Saturation field of competing exchange on the staggered dimer square lattice, J = (0.8, −1, 1)

Spins 1/2 sit on the infinite staggered dimer square lattice. Its 2D cell has two sites (A1, A2), and A2(−1,1) is A2 shifted by (−1,1) cells. Each cell's four bonds form three symmetry classes:
class 1, J₁ = 0.8: A1–A2 (making dimers)
class 2, J₂ = −1: A1–A2(−1,1) (making dimers)
class 3, J₃ = 1: A1–A2(−1,0), A1–A2(0,1) (making chains)
H = Σ J Sᵢ·Sⱼ − h Σ Sᶻᵢ counts each bond once, with ħ = 1. Bound h*, the least h at which the fully polarized state is a ground state.

Bounds are rounded outwards (lower ones down, upper ones up), and a tiny safety margin can shift even round values. Gaps come from the printed bounds.

Let p₁, p₂, p₃ average the singlet projector Π = 1/4 − S·S by class, and n average ν = 1/2 − Sᶻ. A cell's energy exceeds the polarized state's by −0.8 p₁ + p₂ − 2p₃ + 2hn. Since 0 ≤ Πᵢⱼ ≤ νᵢ + νⱼ, and the antiferromagnetic couplings sum to 2.8 at A1, h* ≤ 2.8.

Give a magnon, or one flipped spin, the amplitudes u = 1, 1 on A1, A2, changing sign with each step along the first or second axis. A bond's Π is then (Δu)²/2, and by class Σ(Δu)² is 0, 0 and 2 × 2² = 8. So h* ≥ 8/(2 × 2) = 2.

This optimized state lies below the polarized one for h under its entry, by interval arithmetic.
state | h* ≥
one magnon, with Bloch phases (97°, −97°) per cell | 2.249
A search for compact bound states of two, three or four magnons found none that beats one magnon.

Spread the coefficients of −0.8 p₁ + p₂ − 2p₃ + 2hn over a cluster to make an operator W, perhaps with added terms whose weights cancel over equivalent places. If W ≥ 0, then summing its symmetry copies shows that no state lies below the polarized one, so h* ≤ h. Here is one of 12 clusters tried with tuned weights, the best trade-off of bound and simplicity in its size range:
I, a square: A1, A2, A1(1,0), A2(0,1)
The table has the best h at which a search by Newton's method certified each, to 0.001, with the number of free weights in brackets.
cluster | sites | equal weights | tuned weights | added pair terms | added three-site terms | gap relative to 2.249 | seconds
I | 4 | 2.860 | 2.251 (1) | none free | none free | 0.089% | 0.2

At h = 2.26, number the sites of I from 1 to 4 and share out these weights evenly:
Π, class 1, total −0.8: −0.8 over 1–2
Π, class 2, total 1: 1 over 3–4
Π, class 3, total −2: −2 over 1–4, 2–3
ν, total 4.52: 3.02 over 1, 2; 1.5 over 3, 4
With 1 to 4 flipped spins, W's lowest levels are 0.0020, 0.033, 1.6, 4.5. Interval Cholesky factorization proves W ≥ 0.0019 outside the polarized state, where it vanishes, so h* ≤ 2.26. The table's 2.251 comes from a separate certificate at that h, with the weights tuned to seven decimals.

The best upper bound is the table's entry for I with tuned weights, whose certificate isn't printed. So 2.249 ≤ h* ≤ 2.251. The two sides are only 0.002 apart.